Testing the harmonic approximation for a well between two plateaus

A particle on the line has H = −d²/dx² + V with V = 9 tanh⁴x + 4 tanh²x + 4 tanh x (ħ²/2m = 1). E₀ is its lowest energy. Let C be the estimate of E₀ from the harmonic approximation at the minimum of V. Prove or refute the claim E₀ ≥ C.

Bounds are rounded outwards (lower ones down, upper ones up), and in the proof C is rounded towards E₀. Gaps and percentages come from the rounded numbers as printed.

Put t = tanh x ∈ (−1, 1), so that t′ = 1 − t² and V = 9t⁴ + 4t² + 4t, which tends to 9 on the left and 17 on the right.

V has its least value −7/9 at t = −1/3, where its second derivative in x is 1280/81. So C = −7/9 + √(640/81) = 8√10/9 − 7/9 > 2.033.

Take ψ = φ = e^(−2x/3) (sech x)^(8/3), so that ψ′/φ = −8t/3 − 2/3. Averaging over the normalized φ², (n + 16/3)⟨tⁿ⁺¹⟩ = n⟨tⁿ⁻¹⟩ − (4/3)⟨tⁿ⟩, so ⟨t⟩ = −1/4, ⟨t²⟩ = 4/19 and ⟨t⁴⟩ = 97/1045. Then
  kinetic = ⟨64t²/9 + 32t/9 + 4/9⟩ = 256/171 − 8/9 + 4/9 = 20/19
  potential = ⟨9t⁴ + 4t² + 4t⟩ = 873/1045 + 16/19 − 1 = 708/1045
and E₀ ≤ 20/19 + 708/1045 = 1808/1045 < 1.731. That is less than C, so the claim is false.

A valid lower bound. For real W(x), integrating ‖ψ′ + Wψ‖² by parts gives H = A†A + U, with A = d/dx + W and U = V + W′ − W². As A†A ≥ 0, E₀ ≥ inf U, and a number lies under U if the difference can be written with no negative term. With W = kt³ + bt + a, U = −k²t⁶ + (−2bk − 3k + 9)t⁴ − 2akt³ + (−b² − b + 3k + 4)t² + (4 − 2ab)t + b − a², and inf U is largest near a = 0.764, b = 2.33 and k = 0.845. For W = 3t³/4 + 19t/8 + 3/4,
  W′ = −9t⁴/4 − t²/8 + 19/8 and W² = 9t⁶/16 + 57t⁴/16 + 9t³/8 + 361t²/64 + 57t/16 + 9/16
  U = −9t⁶/16 + 51t⁴/16 − 9t³/8 − 113t²/64 + 7t/16 + 29/16
  U − 743/512 = (t + 1/2)²[(t − 2/3)²[(1 − t)(9t/16 + 3/4) + 97/64] + (1/2)(t − 89/96)² + 53/6144] + 33t²/256 ≥ 0
so E₀ ≥ 743/512 > 1.451.

So 1.451 ≤ E₀ ≤ 1.731, a gap of 11% of the zero-point energy (2.48). Numerically (uncertified) E₀ ≈ 1.7069. On the same scale the lower bound misses it by 10%, and the upper by 0.97%. C ≈ 2.0331 lies above the numerical E₀ by 13% of that scale.